Ground state of 26 particles with the inverse-cube repulsion 1/r³ on a cone

26 identical classical particles lie on the cone z = ρ, ρ ≤ 1 (ρ is the distance from the z axis). Each of the 325 pairs adds v = 1/r³, with r the straight-line distance. Enclose the lowest energy E₀ over all configurations.

Bounds are rounded outwards (lower ones down, upper ones up). Gaps come from the printed bounds.

The tangent in r² at r = 1.44 gives v ≥ 0.83724 − 0.24226r² (rounded outwards). All points lie in a ball of squared radius 1, so Σ_pairs r² ≤ 676, and E₀ ≥ 108. A regular 26-gon at ρ = 1 has the distances 0.241, 0.479, 0.709, 0.929, 1.136, 1.326, 1.497, 1.646, 1.771, 1.87, 1.942, 1.985, 2. Unrounded, they give v = 71.38, 9.120, 2.803, 1.245, 0.6819, 0.4287, 0.2981, 0.2243, 0.1801, 0.1529, 0.1366, 0.1278, 0.1250, so E₀ ≤ 2258.

The best of 600 numerical descents (point group Cs), with its particles grouped by place on the meridian, and with distances and energies from the unrounded positions:
particles | ρ | z | azimuths φ (°) | nearest r | Σv within
1 | 0 | 0 | – | 0.471 | 0
3 | 0.334 | 0.334 | 46 167 289 | 0.472 | 15.59
8 | 0.62 to 0.68 | 0.62 to 0.68 | 10 56 100 144 190 234 279 325 | 0.46 to 0.49 | 79.51
14 | 1 | 1 | 0 26 51 77 103 128 155 180 206 232 257 283 309 335 | 0.441 | 196.40
Pairs between rows add 28.59 (1 with 2), 10.18 (1 with 3), 4.95 (1 with 4), 81.02 (2 with 3), 26.21 (2 with 4), 193.72 (3 with 4). The total, verified and rounded up, gives E₀ ≤ 636.2.

Let K(x, x′) = Σ_m K_m(s, s′) cos m(φ − φ′), s being the place on the meridian. If each K_m is a positive semidefinite form in a few functions of s, then Σ_ij K, with i = j included, is a sum of squares. Subtracting it and sharing the one-body terms among the pairs gives E₀ ≥ 325 min [v − 2K(x, x′) + W(x) + W(x′)] with W = −K(x, x)/25. With functions adapted to the trial configuration above, a semidefinite program picks K at sampled positions, and the minimum is then bounded rigorously on small cells that cover all positions. Its dual, the relaxed optimum, is a pair distribution that no configuration need have. The table gives its (uncertified) particle count and mean z in zones cut midway between the rows above. Gaps are relative to 26a|v′(a)| = 897, with a = 0.443 the median nearest distance.
functions for m = 0, 1, … | relaxed optimum | lower bound | gap | seconds
4 2 2 1 1 | 1.51 at 0.03, 1.81 at 0.43, 3.09 at 0.56, 19.59 at 1 | 361 | 31% | 4.4
5 3 3 2 2 1 1 | 1.26 at 0.02, 1.32 at 0.42, 5.71 at 0.56, 17.71 at 1 | 499 | 15% | 4.5
7 5 5 4 3 3 2 2 1 1 | 0.98 at ≈0, 3.14 at 0.35, 6.89 at 0.65, 14.99 at 1 | 612.1 | 2.7% | 5.2
10 8 7 6 6 5 4 4 3 3 2 2 1 1 1 1 | 1 at ≈0, 3.51 at 0.35, 7.66 at 0.66, 13.83 at 1 | 632.7 | 0.39% | 13
13 11 10 9 8 7 7 6 6 5 4 4 4 3 3 2 2 1 1 1 | 1 at ≈0, 3.41 at 0.35, 7.64 at 0.66, 13.95 at 1 | 633.8 | 0.27% | 23

A harmonic costs nothing on a thin ring where its own sum vanishes. On the trial's largest row, the unrounded angles give Σ_ij cos m(φ − φ′) = 0.0005, 6×10⁻⁶, 0.003, 4×10⁻⁵, 0.004, 0.01, 0.0002, 0.02, 0.01, 0.0005, 0.04, 0.0002, 0.08, 195.49 for m = 1 to 14. Of the best kernel's gap of 2.4 (with shares from unrounded values), 37% is the trial's Σ_ij K, led by m = 0 (12%), m = 6 (10%) and m = 8 (5%). Passing from sampled positions to whole cells loses 45%, and the rest is pairs above the minimum.

The number n of particles with z < 0.46875 is 4 in the trial and 4.41 in the best kernel's relaxed optimum. Once n is fixed, pairs with two, one or no particles there can have separate minima. For n = 4 a new kernel gives 6 × 1.0828 + 88 × 1.9263 + 231 × 1.9863 ≥ 634.8. One more kernel is made for n = 0 to 3 together and one for n = 5 to 26 together (72 s in all), and each n takes the best bound from any kernel, the earlier ones included:
n | E, at least
0 to 1 | 651.8
2 | 646.9
3 | 640.7
4 | 634.8
5 | 634.5
6 | 639.4
7 to 26 | 644.1
Bounds above 636.2 rule out all but n = 4 and 5 for a ground state. In all, 634.5 ≤ E₀ ≤ 636.2, a gap of 0.19% against the tangent's 59%.